Ground-state energy of a 3:1 mixture of point ions with Z = 1 and 5 in 3 dimensions

Classical point ions of the species P and Q, with charges Z = 1 and 5, fill space in the proportions 3:1. The pair energy is Z_i Z_j/r. A rigid background of charge density −1 neutralizes them, so a formula unit takes the volume 8. Bound E₀, the infimum of the energy per formula unit P₃Q over all periodic arrangements, with any cell.

Bounds are rounded outwards (lower ones down, upper ones up). Gaps and other differences come from the printed bounds.

Spread each charge over a ball of radius a. That can only lower the repulsions, and the smeared system's field energy is nonnegative. Undoing the self-energy and the change in the background's attraction leaves −3Z²/(5a) − 2πZa²/5 per particle (Onsager, Lieb and Narnhofer). With one radius for all, the best volume is ΣZ²/ΣZ = 28/8, so a = 0.9419 and E₀ ≥ −26.76 (bounds use the unrounded a). It's better to let each cover just the background that it neutralizes, which gives −0.9Z²/a:
species | a | bound per particle | number
P | 0.62035 | −1.450793 | 3
Q | 1.0608 | −21.210719 | 1
The sum is E₀ ≥ −25.5631.

Neutral crystals can coexist as thick slabs, and their energies add. The table gives Ewald energies per particle. It has the pure crystals and the best compounds tried (overall or for this composition), whose free parameters are tuned within a range.
formula | structure type | if unmixed | change | value, at most
P | bcc | – | – | −1.444230
Q | bcc | – | – | −21.114781
PQ | rock salt | −11.279506 | 0.0034 | −11.276112
P₂Q | AlB₂ (c/a = 1.03) | −8.001080 | −0.024 | −8.025538
P₃Q | BiF₃ | −6.361868 | 0.035 | −6.327142
P₃Q | Cr₃Si | −6.361868 | 0.043 | −6.318979
P₃Q | AuCu₃ | −6.361868 | 0.086 | −6.275944
P₅Q | CaCu₅ (c/a = 0.75) | −4.722655 | 0.0015 | −4.721158
P₁₃Q | NaZn₁₃ | −2.849269 | −0.0060 | −2.855262
The lowest combination with the right composition is (10/11) P₂Q + (1/11) P₁₃Q, with E ≤ −25.52180. Here P₂Q is P6/mmm with a = 1.988 and c/a = 1.028, Q at (0, 0, 0), P at (1/3, 2/3, 1/2). Here P₁₃Q is Fm-3c with a = 5.241, Q at (1/4, 1/4, 1/4), P at (0, 0, 0) and (0, 0.179, 0.114). This state is 0.04130 above the better smearing bound. Overlaps account (from unrounded values) for 2.2% (P–P), 17.8% (P–Q) and 3.8% (Q–Q), and field energy for the rest.

More generally, replace each pair energy by a smooth h_ij(r) that is no larger. If the matrix of Fourier transforms ĥ_ij(k) is positive semidefinite, the sum of h over all pairs and self-pairs is a sum of squares over k, so keeping k = 0 alone gives E₀ ≥ [Σ n_i n_j ∫(h_ij − v_ij)/8 − Σ n_i h_ii(0)]/2, where n = 3, 1 and v_ij is the true pair energy. A semidefinite program takes h_ij as a Gaussian-smoothed pair energy plus a polynomial in r² times a Gaussian, and interval arithmetic verifies it. Its dual is the relaxed optimum, a set of neighbour shells (uncertified, and counted only above 0.02 neighbours) that no crystal need have. The uniform balls aren't among these functions, which is why a low degree can do worse. The table has the nearest shell of each kind of pair. Gaps are relative to the size of the upper bound.
method | P around P | Q around P | Q around Q | lower bound | gap | seconds (per Gaussian width)
one radius | – | – | – | −26.76 | 4.9% | –
own radii | – | – | – | −25.5631 | 0.16% | –
degree 3 | 10.5 at 1.20 | 4.09 at 1.61 | 12 at 2.06 | −25.673 | 0.59% | 0.2
degree 7 | 4.16 at 1.12 | 5.75 at 1.57 | 6.15 at 2.01 | −25.5479 | 0.10% | 0.3
degree 15 | 4.89 at 1.13 | 5.11 at 1.56 | 6.11 at 1.98 | −25.53160 | 0.038% | 0.5
degree 25 | 4.96 at 1.13 | 5.07 at 1.56 | 6.15 at 1.98 | −25.53144 | 0.038% | 1.1
So −25.53144 ≤ E₀ ≤ −25.52180. For comparison, P₂Q has 3 P around P at 1.15, 6 Q around P at 1.54 and 6 Q around Q at 1.99; P₁₃Q has 1.85 P around P at 1.11, 1.85 Q around P at 1.54 and 6 Q around Q at 2.62.

Do the species mix? For one species with Z = 1 at density 1, the same method proves an energy ε of at least −1.4481065 per particle. By scaling, a fully separated state, whatever its crystals, has E ≥ Σ n Z^(5/3) ε ≥ −25.51577, and the pure crystals above give E ≤ −25.44747. The combination above is lower, so mixing saves between 0.00603 and 0.08397 per formula unit.